Exactly solvable pieces for the spin-1 Heisenberg model on the stacked Cairo pentagonal lattice, J = (1, −1, 1/4, 1/3)

Spins 1 sit on the infinite stacked Cairo pentagonal lattice (identical layers directly above each other). Its 3D cell has six sites (A1, A2, B1 to B4), and B2(0,−1,0) is B2 shifted by (0,−1,0) cells. Each cell's 16 bonds form four symmetry classes:
class 1, J₁ = 1: A1–B1, A1–B2(0,−1,0), A1–B3, A1–B4, A2–B1(1,0,0), A2–B2, A2–B3, A2–B4(1,1,0) (in a layer, making sheets)
class 2, J₂ = −1: B1–B2, B3–B4(1,0,0) (in a layer, making dimers)
class 3, J₃ = 1/4: A1–A1(0,0,1), A2–A2(0,0,1) (between layers, making chains)
class 4, J₄ = 1/3: B1–B1(0,0,1), B2–B2(0,0,1), B3–B3(0,0,1), B4–B4(0,0,1) (between layers, making chains)
H = Σ J Sᵢ·Sⱼ counts each bond once, with ħ = 1. Bound the ground-state energy per site, e.

Decimal bounds are rounded outwards (lower ones down, upper ones up). Gaps and percentages come from the printed numbers.

Let cₖ be the mean of ⟨S·S⟩ over class k. The classes have 4/3, 1/3, 1/3 and 2/3 bonds per site, so e = (4/3)c₁ − (1/3)c₂ + (1/12)c₃ + (2/9)c₄. An operator inequality on a small piece, averaged over its symmetry copies, constrains c₁, c₂, c₃ and c₄ in any state. Minimizing e under such constraints gives a lower bound. A piece's sites are numbered as listed, and a sum of spins shares its letter with its quantum number.

Single bonds allow −2 ≤ c₁, c₂, c₃, c₄ ≤ 1, so e ≥ −65/18, with the optimum c = (−2, 1, −2, −2).

Stars.
(a) On the four-arm star {A1, B1, B3, B4, B2(0,−1,0)}, K = S₂+S₃+S₄+S₅ and T = S₁+K give S₁·K = (1/2)T(T+1) − (1/2)K(K+1) − 1, with minimum −5 at (K, T) = (4, 3) (next −4 at (3, 2), then −3 at (2, 1)). Its four bonds of class 1 give 4c₁ ≥ −5, which the last optimum's −8 violates.
(b) The four-arm star {B1, A1, A2(−1,0,0), B1(0,0,1), B1(0,0,−1)} has the levels of (a). Its bonds 1–2, 1–3 (class 1) and 1–4, 1–5 (class 4) give 2c₁ + 2c₄ ≥ −5, which the last optimum's −8 violates.
(c) On the six-arm star {A1, B1, B3, B4, A1(0,0,1), A1(0,0,−1), B2(0,−1,0)}, K = S₂+…+S₇ and T = S₁+K give S₁·K = (1/2)T(T+1) − (1/2)K(K+1) − 1, with minimum −7 at (K, T) = (6, 5) (next −6 at (5, 4), then −5 at (4, 3)). Its bonds 1–2, 1–3, 1–4, 1–7 (class 1) and 1–5, 1–6 (class 3) give 4c₁ + 2c₃ ≥ −7, which the last optimum's −12 violates.
By c₂ ≤ 1, (a), (b) and (c), e = (1/3)(−c₂) + (17/72)(4c₁) + (1/9)(2c₁ + 2c₄) + (1/24)(4c₁ + 2c₃) ≥ −1/3 − 85/72 − 5/9 − 7/24 = −85/36, now at c = (−5/4, 1, −1, −5/4).

Complete multipartite pieces.
(d) On the square {A1, B1(0,0,1), B1, A1(0,0,1)} (opposite corners first), K = S₁+S₂, L = S₃+S₄ and T = K+L give K·L = (1/2)T(T+1) − (1/2)L(L+1) − (1/2)K(K+1), with minimum −6 at (K, L, T) = (2, 2, 0) (next −5 at (2, 2, 1)). Its bonds 1–3, 2–4 (class 1), 1–4 (class 3) and 2–3 (class 4) give 2c₁ + c₃ + c₄ ≥ −6, which the last optimum's −19/4 satisfies.
They gain nothing, as c = (−5/4, 1, −1, −5/4) still satisfies both inequalities kept for these pieces. The other is 2c₂ + 2c₄ ≥ −6, from equal weights on the square {B1, B2(0,0,1), B2, B1(0,0,1)} (opposite corners first).

Trial states give upper bounds.
Put B1, B2, B3 and B4 down and A1 and A2 up, reversing with each step along the third axis. Then 8 of 8, 0 of 2, 2 of 2 and 4 of 4 bonds are antiparallel, so c = (−1, 1, −1, −1) and e ≤ −71/36 < −1.9722.
On each antiparallel bond of class 1, with i up and j down, now apply exp(−2iθ SˣᵢSʸⱼ), and write s = sin θ, u = cos θ. These gates commute, and a partner of spin S shortens a site's mean spin by u^(2S). Summing 2S over a site's partners gives m = 8 (A1, A2) and 4 (B1, B2, B3, B4). With g = uᵐ⁻¹, a gated bond's ⟨S·S⟩ is multiplied by gᵢgⱼ + s(gᵢ + gⱼ), and any other's by u^(2S) for each partner that its ends don't share:
  c₁ = −u¹⁰ − su³ − su⁷
  c₂ = u⁸
  c₃ = −u¹⁶
  c₄ = −u⁸
At s = 0.13, c ≈ (−1.1675, 0.9341, −0.8725, −0.9341) and e ≤ −2.1483.

Each row keeps the pieces above it, except in the last column. Gaps run from the exact fractions above to the −2.1483 of the gated state, relative to its magnitude.
pieces added | inequalities kept for these pieces (the strongest for each left side) | e ≥ | gap | e ≥ from these and single bonds
single bonds | 8 | −3.6112 | 68% | −3.6112
stars | 18 | −2.3612 | 9.9% | −2.3612
complete multipartite pieces | 2 | −2.3612 | 9.9% | −3.4445
The last column also rests on:
  for complete multipartite pieces, e = (7/6)c₁ + (1/3)(−c₂) + (5/36)c₄ + (1/12)(2c₁ + c₃ + c₄) ≥ −7/3 − 1/3 − 5/18 − 1/2 = −31/9
Of the inequalities kept in all rows together, 15 aren't printed above, as no bound in the table needs them.

So −2.3612 ≤ e ≤ −2.1483. The gated state leaves slack 0.0659 in c₂ ≤ 1, 0.3300 in (a), 0.7968 in (b) and 0.5850 in (c). Multiplied by 1/3, 17/72, 1/9 and 1/24, that is 10%, 37%, 42% and 11% of the gap of 0.2129. With e ≤ −2.1483, single bonds and the lettered inequalities force −1.250 ≤ c₁ ≤ −1.024; c₂ ≥ 0.361; c₃ ≥ −1.451; −1.476 ≤ c₄ ≤ −0.292. Separable pairs have c₁ ≥ −1, so there are entangled bonds in class 1.

Varying J₄ alone also uses:
  c₁ + 2c₄ ≥ −4, from equal weights on the three-arm star {B1, A1, B1(0,0,1), B1(0,0,−1)}
The bound is then a broken line:
J₄ | optimal c | e ≥
0 to 7/4 | (−5/4, 1, −1, −5/4) | −25/12 − (5/6)J₄
7/4 to 2 | (−1, 1, −3/2, −3/2) | −43/24 − J₄